CH₃⁸⁺ as an irregular cluster: a lower bound from the local energy, built term by term

An electron moves around these fixed nuclei, with positions (x, y, z) in bohr:
  1: charge 6 at (0, 0, 0)
  2: charge 1 at (0.15, −0.27, −0.01)
  3: charge 1 at (−0.3, −0.1, −0.02)
  4: charge 1 at (0.39, −0.03, −0.02)
E is the ground-state energy. In atomic units, without the constant repulsion between the nuclei, H = −∇²/2 + V, where V is the sum over the nuclei of −(charge)/(distance from the nucleus). Write Δ for ∇².
A variational calculation with many Gaussians gives E ≈ −26.627 (computed). The task is to prove a lower bound without a basis set.

Terms that are alike share a coefficient, and are written as sums:
  Σ is over all the nuclei
  Σ_A is over nucleus 1
  Σ_B is over nucleus 2
  Σ_C is over nucleus 3
  Σ_D is over nucleus 4
  Σ_L is over the pair (1, 3), 0.32 apart
  Σ_M is over the pair (2, 4), 0.34 apart
  Σ_N is over the pair (1, 4), 0.39 apart
Inside a sum, a is the electron's distance from the first nucleus and b from the second. So |∇a| = 1 and Δa = 2/a, and c = ∇a·∇b is the cosine of the angle between the directions to the two nuclei. Also r² = x² + y² + z².

The local energy of φ = exp(−S) is
  W = Hφ/φ = V + ΔS/2 − |∇S|²/2.
For any state ψ, integration by parts gives ⟨ψ|H − W|ψ⟩ = ∫|∇ψ − ψ∇φ/φ|²/2 ≥ 0, so E ≥ inf W (Barta's inequality). Here S must be finite inside the region. It may have cusps, but no kink across a surface, which would add a delta function to W. W is concave in the coefficients of S, so optimizing them is a convex problem with one constraint for each configuration, and only a few constraints are active. Adding a multiple of f to S changes W at the rate Δf/2 − ∇S·∇f. It can raise the best bound by at most its coefficient times the sum of these rates, weighted by the active constraints' Lagrange multipliers. Limits are for ε → 0⁺. Where W diverges, the constraint is that its leading coefficient is not negative, and the rates are those of that coefficient. The rates use the printed coefficients. Multipliers and optimized values are only computed. The multipliers add up to 1, apart from those where W diverges, and negligible ones are left out. “Proved” means that W ≥ the bound was verified for all configurations by interval arithmetic on boxes, with 1/r as a coordinate far away, and with each pole bounded through its coefficient. Proved bounds are rounded down, and the gaps and their percentages come from the bounds and E as printed.

Start with S = α Σ_A(a) + β Σ_B(a) + γ Σ_C(a) + δ Σ_D(a), a product of orbitals on all the nuclei. W's poles at the nuclei must not be negative, so α ≥ 6, β ≥ 1, γ ≥ 1 and δ ≥ 1. But far away all the ∇a are parallel, so |∇S|² tends to at least 81, and the best bound is only −81/2. S needs each cusp only near its own nucleus.

Each new term comes from a scan of simple ones, with additive constants sized from the variational calculation. Every candidate in turn is added, with all the coefficients roughly optimized, and one is picked by how close its bound comes to the computed E, with a penalty for a long formula. The other candidates shown are sampled afterwards, favouring those that gain, but leaving out any that beat it or nearly tie. Pairs of the candidates shown are tried too, though some may be skipped. A pair is kept only if it looks clearly better than those tried that include the term picked and have no tiny coefficient. The search also tries dropping a term that it added earlier. These tries are reported only when they are adopted.

Round 1. About 410 candidates are tried for a term ηf, including these:
  f = Σ_N(b/(0.2 + a)), Δf = Σ_N(2/(b(0.2 + a)) − 2b/(a(0.2 + a)²) − 2c/(0.2 + a)² + 2b/(0.2 + a)³).
  f = Σ_L((a − b)⁴), Δf = Σ_L(8(a − b)³/a − 8(a − b)³/b + 24(1 − c)(a − b)²).
  f = Σ_M(ln(0.1 + ab)), Δf = Σ_M(2a/(b(0.1 + ab)) + 2b/(a(0.1 + ab)) + 2c/(0.1 + ab) − a²/(0.1 + ab)² − b²/(0.1 + ab)² − 2abc/(0.1 + ab)²).
  f = Σ_L(b/(0.2 + a)), Δf = Σ_L(2/(b(0.2 + a)) − 2b/(a(0.2 + a)²) − 2c/(0.2 + a)² + 2b/(0.2 + a)³).
  f = ln(10 Σ_A(exp(−3a)) + Σ_B(exp(−3a)) + Σ_C(exp(−3a)) + Σ_D(exp(−3a))).
  f = z/(0.01 + r²)², Δf = 24r²z/(0.01 + r²)⁴ − 20z/(0.01 + r²)³.
With all the coefficients optimized again:
  f | best η | bound
  Σ_N(b/(0.2 + a)) | −0.19 | −34.5
  Σ_L((a − b)⁴) | −3.4 | −35.7
  Σ_M(ln(0.1 + ab)) | 0.37 | −35.7
  Σ_L(b/(0.2 + a)) | −0.16 | −35.7
  ln(10 Σ_A(exp(−3a)) + Σ_B(exp(−3a)) + Σ_C(exp(−3a)) + Σ_D(exp(−3a))) | −1.7 | −27.2
  z/(0.01 + r²)² | no gain (meaning under about 1% of what is left to gain)
Keep ln(10 Σ_A(exp(−3a)) + Σ_B(exp(−3a)) + Σ_C(exp(−3a)) + Σ_D(exp(−3a))), so that S = α Σ_A(a) + β Σ_B(a) + γ Σ_C(a) + δ Σ_D(a) + η ln(10 Σ_A(exp(−3a)) + Σ_B(exp(−3a)) + Σ_C(exp(−3a)) + Σ_D(exp(−3a))).
With η = −1.7, δ = 0, γ = 0.03, β = 0.1 and α = 1.52, E ≥ −27.25 is proved, which leaves a gap of 0.62 to the computed E.

Round 2. About 400 candidates are tried for a term ζf, including these:
  f = ln(Σ(a)), for which, with m for the sum, ∇m = Σ((1)∇a), Δm = Σ(2/a) and Δf = Δm/m − |∇m|²/m².
  f = Σ_M(ln(0.05 + ab)), Δf = Σ_M(2a/(b(0.05 + ab)) + 2b/(a(0.05 + ab)) + 2c/(0.05 + ab) − a²/(0.05 + ab)² − b²/(0.05 + ab)² − 2abc/(0.05 + ab)²).
  f = Σ_M(ln(0.1 + ab)).
  f = Σ_D(ln(0.5 + a)), Δf = Σ_D(2/(a(0.5 + a)) − 1/(0.5 + a)²).
  f = ln(Σ_A(exp(−3a)) + 0.5 Σ_B(exp(−3a)) + Σ_C(exp(−3a)) + Σ_D(exp(−3a))).
With all the coefficients optimized again:
  f | best ζ | bound
  ln(Σ(a)) | −0.17 | −26.92
  Σ_M(ln(0.05 + ab)) | no gain
  Σ_M(ln(0.1 + ab)) | no gain
  Σ_D(ln(0.5 + a)) | −0.20 | −27.13
  ln(Σ_A(exp(−3a)) + 0.5 Σ_B(exp(−3a)) + Σ_C(exp(−3a)) + Σ_D(exp(−3a))) | 0.34 | −26.98
Keep ln(Σ(a)), so that S = α Σ_A(a) + β Σ_B(a) + γ Σ_C(a) + δ Σ_D(a) + η ln(10 Σ_A(exp(−3a)) + Σ_B(exp(−3a)) + Σ_C(exp(−3a)) + Σ_D(exp(−3a))) + ζ ln(Σ(a)).
With ζ = −0.18, η = −1.65, δ = 0.14, γ = 0.177, β = 0.27 and α = 1.78, E ≥ −26.94 is proved, which leaves a gap of 0.31.
At the optimum, the active constraints are:
  (1) (−0.04, 0.18, 0), 0.18 from nucleus 1: multiplier 0.67
  (2) (0.1, −0.06, −0.04), 0.12 from nucleus 1: multiplier 0.17
  (3) (−0.04, −0.11, −0.05), 0.13 from nucleus 1: multiplier 0.16
  (4) (0.15 + ε, −0.27, −0.01), on nucleus 2: εW → β − 0.54η + 0.885ζ − 1 (to three digits), multiplier 0.76
  (5) (ε − 0.3, −0.1, −0.02), on nucleus 3: εW → γ − 0.574η + 0.67ζ − 1 (to three digits), multiplier 0.42

Round 3. About 390 candidates are tried for a term κf, including these:
  f = Σ_A(ln(0.1 + a²)), Δf = Σ_A(6/(0.1 + a²) − 4a²/(0.1 + a²)²).
  f = Σ_L(1/(0.05 + ab)), Δf = Σ_L(−2a/(b(0.05 + ab)²) − 2b/(a(0.05 + ab)²) − 2c/(0.05 + ab)² + 2a²/(0.05 + ab)³ + 2b²/(0.05 + ab)³ + 4abc/(0.05 + ab)³).
  f = Σ_L(1/(0.1 + ab)), Δf = Σ_L(−2a/(b(0.1 + ab)²) − 2b/(a(0.1 + ab)²) − 2c/(0.1 + ab)² + 2a²/(0.1 + ab)³ + 2b²/(0.1 + ab)³ + 4abc/(0.1 + ab)³).
  f = Σ_A(√(0.05 + a²)), Δf = Σ_A(3/√(0.05 + a²) − a²/((0.05 + a²)√(0.05 + a²))).
With all the coefficients optimized again:
  f | rates at (1), (2), (3), (4), (5) | weighted sum | best κ | bound
  Σ_A(ln(0.1 + a²)) | 0.34, 12, 11, 0, 0 | 4.0 | 0.037 | −26.811
  Σ_L(1/(0.05 + ab)) | 160, 98, −25, 0, −130 | 65 | 0.00062 | −26.908
  Σ_L(1/(0.1 + ab)) | 56, 5.6, −27, 0, −32 | 21 | 0.0026 | −26.897
  Σ_A(√(0.05 + a²)) | 0.26, 2.7, 2.5, 0, 0 | 1.0 | 0.18 | −26.788
Keep Σ_A(√(0.05 + a²)), so that S = α Σ_A(a) + β Σ_B(a) + γ Σ_C(a) + δ Σ_D(a) + η ln(10 Σ_A(exp(−3a)) + Σ_B(exp(−3a)) + Σ_C(exp(−3a)) + Σ_D(exp(−3a))) + ζ ln(Σ(a)) + κ Σ_A(√(0.05 + a²)).
With κ = 0.18, ζ = −0.127, η = −1.702, δ = 0.07, γ = 0.11, β = 0.214 and α = 1.522, E ≥ −26.795 is proved, which leaves a gap of 0.17.
At the optimum, the active constraints with the largest multipliers are:
  (1) (−0.03, 0.27, −0.11), 0.29 from nucleus 1: multiplier 0.34
  (2) (−0.06, −0.12, −0.09), 0.16 from nucleus 1: multiplier 0.21
  (3) (0.092, −0.027, −0.104), 0.14 from nucleus 1: multiplier 0.21
  (4) (0.031, −0.031, −0.165), 0.17 from nucleus 1: multiplier 0.14

Round 4. About 380 candidates are tried for a term νf, including these:
  f = ln(Σ_A(exp(−8a)) + Σ_B(exp(−8a)) + Σ_C(exp(−8a)) + 2 Σ_D(exp(−8a))).
  f = ln(Σ(1/(0.5 + a))), for which, with m for the sum, ∇m = Σ((−1/(0.5 + a)²)∇a), Δm = Σ(2/(0.5 + a)³ − 2/(a(0.5 + a)²)) and Δf = Δm/m − |∇m|²/m².
  f = Σ_L(ln(a² + b²)), Δf = Σ_L(12/(a² + b²) − 4a²/(a² + b²)² − 4b²/(a² + b²)² − 8abc/(a² + b²)²).
  f = Σ_N(ln(0.1 + (a − b)²)), Δf = Σ_N(4(a − b)/(a(0.1 + (a − b)²)) − 4(a − b)/(b(0.1 + (a − b)²)) + 4(1 − c)/(0.1 + (a − b)²) + 8(a − b)²(c − 1)/(0.1 + (a − b)²)²).
With all the coefficients optimized again:
  f | best ν | bound
  ln(Σ_A(exp(−8a)) + Σ_B(exp(−8a)) + Σ_C(exp(−8a)) + 2 Σ_D(exp(−8a))) | 0.019 | −26.745
  ln(Σ(1/(0.5 + a))) | no gain
  Σ_L(ln(a² + b²)) | −0.00070 | −26.786
  Σ_N(ln(0.1 + (a − b)²)) | 0.0060 | −26.774
Keep ln(Σ_A(exp(−8a)) + Σ_B(exp(−8a)) + Σ_C(exp(−8a)) + 2 Σ_D(exp(−8a))), so that S = α Σ_A(a) + β Σ_B(a) + γ Σ_C(a) + δ Σ_D(a) + η ln(10 Σ_A(exp(−3a)) + Σ_B(exp(−3a)) + Σ_C(exp(−3a)) + Σ_D(exp(−3a))) + ζ ln(Σ(a)) + κ Σ_A(√(0.05 + a²)) + ν ln(Σ_A(exp(−8a)) + Σ_B(exp(−8a)) + Σ_C(exp(−8a)) + 2 Σ_D(exp(−8a))).
With ν = 0.019, κ = 0.17, ζ = −0.12, η = −1.98, δ = 0.07, γ = 0.097, β = 0.178 and α = 0.886, E ≥ −26.751 is proved, which leaves a gap of 0.12.

So far, S = 0.886 Σ_A(a) + 0.178 Σ_B(a) + 0.097 Σ_C(a) + 0.07 Σ_D(a) − 1.98 ln(10 Σ_A(exp(−3a)) + Σ_B(exp(−3a)) + Σ_C(exp(−3a)) + Σ_D(exp(−3a))) − 0.12 ln(Σ(a)) + 0.17 Σ_A(√(0.05 + a²)) + 0.019 ln(Σ_A(exp(−8a)) + Σ_B(exp(−8a)) + Σ_C(exp(−8a)) + 2 Σ_D(exp(−8a)))
gives E ≥ −26.751. The gap is 0.47% of the binding energy, −E.

The search went further. Those steps are left out, as each gained little or was not proved, but they did lead to a better bound. The best one proved is E ≥ −26.73, which leaves a gap of 0.10, and comes from
  S = 0.907 Σ_A(a) + 0.178 Σ_B(a) + 0.093 Σ_C(a) + 0.068 Σ_D(a) − 1.97 ln(10 Σ_A(exp(−3a)) + Σ_B(exp(−3a)) + Σ_C(exp(−3a)) + Σ_D(exp(−3a))) − 0.12 ln(Σ(a)) + 0.17 Σ_A(√(0.05 + a²)) + 0.018 ln(Σ_A(exp(−8a)) + Σ_B(exp(−8a)) + Σ_C(exp(−8a)) + 2 Σ_D(exp(−8a))) + 0.0003z/(0.05 + r²).